Three-spin clusters in a Heisenberg magnet on a graph of six sites and eight bonds

Site i has spin sᵢ and spin vector Sᵢ (ħ = 1). Enclose the lowest eigenvalue E₀ of
  (a) H = S₁·S₂ + S₁·S₃ + S₂·S₃ + S₂·S₄ + S₃·S₅ + S₃·S₆ + S₄·S₆ + S₅·S₆, with all spins 1/2
  (b) H = 4S₁·S₂ + 4S₁·S₃ + 4S₂·S₃ + 5S₂·S₄ + 4S₃·S₅ + 4S₃·S₆ + 5S₄·S₆ + 4S₅·S₆, with all spins 1/2
  (c) H = 3S₁·S₂ + 3S₁·S₃ + 4S₂·S₃ + 2S₂·S₄ + 3S₃·S₅ + 4S₃·S₆ + 2S₄·S₆ + 3S₅·S₆, with all spins 1/2

Bounds are rounded outwards (lower ones down, upper ones up). Percentages come from the rounded numbers as printed.

(a) Giving each term its own lowest eigenvalue, E₀ ≥ −6. On the doublets of three spins ½, the swaps 2Sᵢ·Sⱼ + ½ act as reflections in mirrors 60° apart. So a cluster with couplings u, v, w has the levels −(u + v + w)/4 ± R/2, with R² = u² + v² + w² − uv − uw − vw, and a quartet at (u + v + w)/4. Split H into these parts:
  S₁·S₂ + S₁·S₃ + S₂·S₃ has R² = 1 + 1 + 1 − 1 − 1 − 1 = 0, minimum −3/4
  S₂·S₄ + S₄·S₆ has R² = 1 + 1 − 1 = 1, minimum −1
  S₃·S₅ + S₃·S₆ + S₅·S₆ has R² = 0, minimum −3/4
So E₀ ≥ −5/2 = −2.5.

For an upper bound, take 5a + 5b − c, where a = (1,2)(3,5)(4,6), b = (1,3)(2,4)(5,6), c = (1,5)(2,6)(3,4) are products of singlets (↑↓ − ↓↑)/√2. Between two of them, Sᵢ·Sⱼ is −3/4 or 3/4 times the overlap if their bonds link i to j in an odd or even number of steps, and otherwise 0. So
  ⟨a|H|a⟩ = (3/4)(−1 − 1 − 1) = −9/4
  ⟨a|b⟩ = 1/4, ⟨a|H|b⟩ = (3/16)(−1 − 1 + 1 − 1 − 1 + 1 − 1 − 1) = −3/4
  ⟨a|c⟩ = 1/4, ⟨a|H|c⟩ = (3/16)(−1 + 1 − 1 + 1 − 1 + 1 − 1 − 1) = −3/8
  ⟨b|H|b⟩ = (3/4)(−1 − 1 − 1) = −9/4
  ⟨b|c⟩ = 1/4, ⟨b|H|c⟩ = (3/16)(−1 − 1 + 1 − 1 + 1 − 1 + 1 − 1) = −3/8
  ⟨c|H|c⟩ = (3/4)(0) = 0
and ⟨H⟩ = [25·(−9/4) + 50·(−3/4) − 10·(−3/8) + 25·(−9/4) − 10·(−3/8)]/[25 + 50·(1/4) − 10·(1/4) + 25 − 10·(1/4) + 1] = −95/39 ≤ −2.4358.

Hence −2.5 ≤ E₀ ≤ −2.4358, a gap of 2.6% of the trial energy's depth below the spectrum's mean (at 0). Numerically (uncertified) E₀ ≈ −2.4410, so the lower bound has 92% of the slack.

(b) Term by term, E₀ ≥ −51/2. Split H into these parts:
  4S₁·S₂ + 4S₁·S₃ + 4S₂·S₃ has R² = 16 + 16 + 16 − 16 − 16 − 16 = 0, minimum −3
  5S₂·S₄ + 5S₄·S₆ has R² = 25 + 25 − 25 = 25, minimum −5
  4S₃·S₅ + 4S₃·S₆ + 4S₅·S₆ has R² = 0, minimum −3
So E₀ ≥ −11.

For an upper bound, take 4a + 4b − c, where a = (1,2)(3,5)(4,6), b = (1,3)(2,4)(5,6), c = (1,5)(2,6)(3,4). So
  ⟨a|H|a⟩ = (3/4)(−4 − 4 − 5) = −39/4
  ⟨a|b⟩ = 1/4, ⟨a|H|b⟩ = (3/16)(−4 − 4 + 4 − 5 − 4 + 4 − 5 − 4) = −27/8
  ⟨a|c⟩ = 1/4, ⟨a|H|c⟩ = (3/16)(−4 + 4 − 4 + 5 − 4 + 4 − 5 − 4) = −3/2
  ⟨b|H|b⟩ = (3/4)(−4 − 5 − 4) = −39/4
  ⟨b|c⟩ = 1/4, ⟨b|H|c⟩ = (3/16)(−4 − 4 + 4 − 5 + 4 − 4 + 5 − 4) = −3/2
  ⟨c|H|c⟩ = (3/4)(0) = 0
and ⟨H⟩ = [16·(−39/4) + 32·(−27/8) − 8·(−3/2) + 16·(−39/4) − 8·(−3/2)]/[16 + 32·(1/4) − 8·(1/4) + 16 − 8·(1/4) + 1] = −396/37 ≤ −10.7027.

Hence −11 ≤ E₀ ≤ −10.7027, a gap of 2.8% of the trial energy's depth below the spectrum's mean (at 0). Numerically E₀ ≈ −10.7283, so the lower bound has 91% of the slack.

(c) Term by term, E₀ ≥ −18. Split H into these parts:
  3S₁·S₂ + 3S₁·S₃ + 3S₂·S₃ has R² = 9 + 9 + 9 − 9 − 9 − 9 = 0, minimum −9/4
  S₂·S₃ + S₃·S₆ has R² = 1, minimum −1
  2S₂·S₄ + 2S₄·S₆ has R² = 4 + 4 − 4 = 4, minimum −2
  3S₃·S₅ + 3S₃·S₆ + 3S₅·S₆ has R² = 0, minimum −9/4
The shared terms add up: 3 + 1 = 4 for S₂·S₃; 1 + 3 = 4 for S₃·S₆. So E₀ ≥ −15/2 = −7.5.

For an upper bound, take −3a + 4b − 2c + 2d, where a = (1,2)(3,5)(4,6), b = (1,5)(2,4)(3,6), c = (1,6)(2,5)(3,4), d = (1,4)(2,3)(5,6). So
  ⟨a|H|a⟩ = (3/4)(−3 − 3 − 2) = −6
  ⟨a|b⟩ = −1/4, ⟨a|H|b⟩ = (−3/16)(−3 + 3 − 4 − 2 − 3 − 4 − 2 + 3) = 9/4
  ⟨a|c⟩ = −1/4, ⟨a|H|c⟩ = (−3/16)(−3 − 3 + 4 − 2 − 3 + 4 − 2 − 3) = 3/2
  ⟨a|d⟩ = −1/4, ⟨a|H|d⟩ = (−3/16)(−3 + 3 − 4 + 2 − 3 + 4 − 2 − 3) = 9/8
  ⟨b|H|b⟩ = (3/4)(−2 − 4) = −9/2
  ⟨b|c⟩ = 1/4, ⟨b|H|c⟩ = (3/16)(3 + 3 + 4 − 2 − 3 − 4 + 2 + 3) = 9/8
  ⟨b|d⟩ = 1/4, ⟨b|H|d⟩ = (3/16)(3 − 3 − 4 − 2 + 3 − 4 − 2 − 3) = −9/4
  ⟨c|H|c⟩ = (3/4)(0) = 0
  ⟨c|d⟩ = 1/4, ⟨c|H|d⟩ = (3/16)(−3 + 3 − 4 + 2 + 3 − 4 + 2 − 3) = −3/4
  ⟨d|H|d⟩ = (3/4)(−4 − 3) = −21/4
and ⟨H⟩ = [9·(−6) − 24·(9/4) + 12·(3/2) − 12·(9/8) + 16·(−9/2) − 16·(9/8) + 16·(−9/4) − 8·(−3/4) + 4·(−21/4)]/[9 − 24·(−1/4) + 12·(−1/4) − 12·(−1/4) + 16 − 16·(1/4) + 16·(1/4) + 4 − 8·(1/4) + 4] = −489/74 ≤ −6.6081.

Hence −7.5 ≤ E₀ ≤ −6.6081, a gap of 13% of the trial energy's depth below the spectrum's mean (at 0). Numerically E₀ ≈ −6.6213, so the lower bound has 99% of the slack.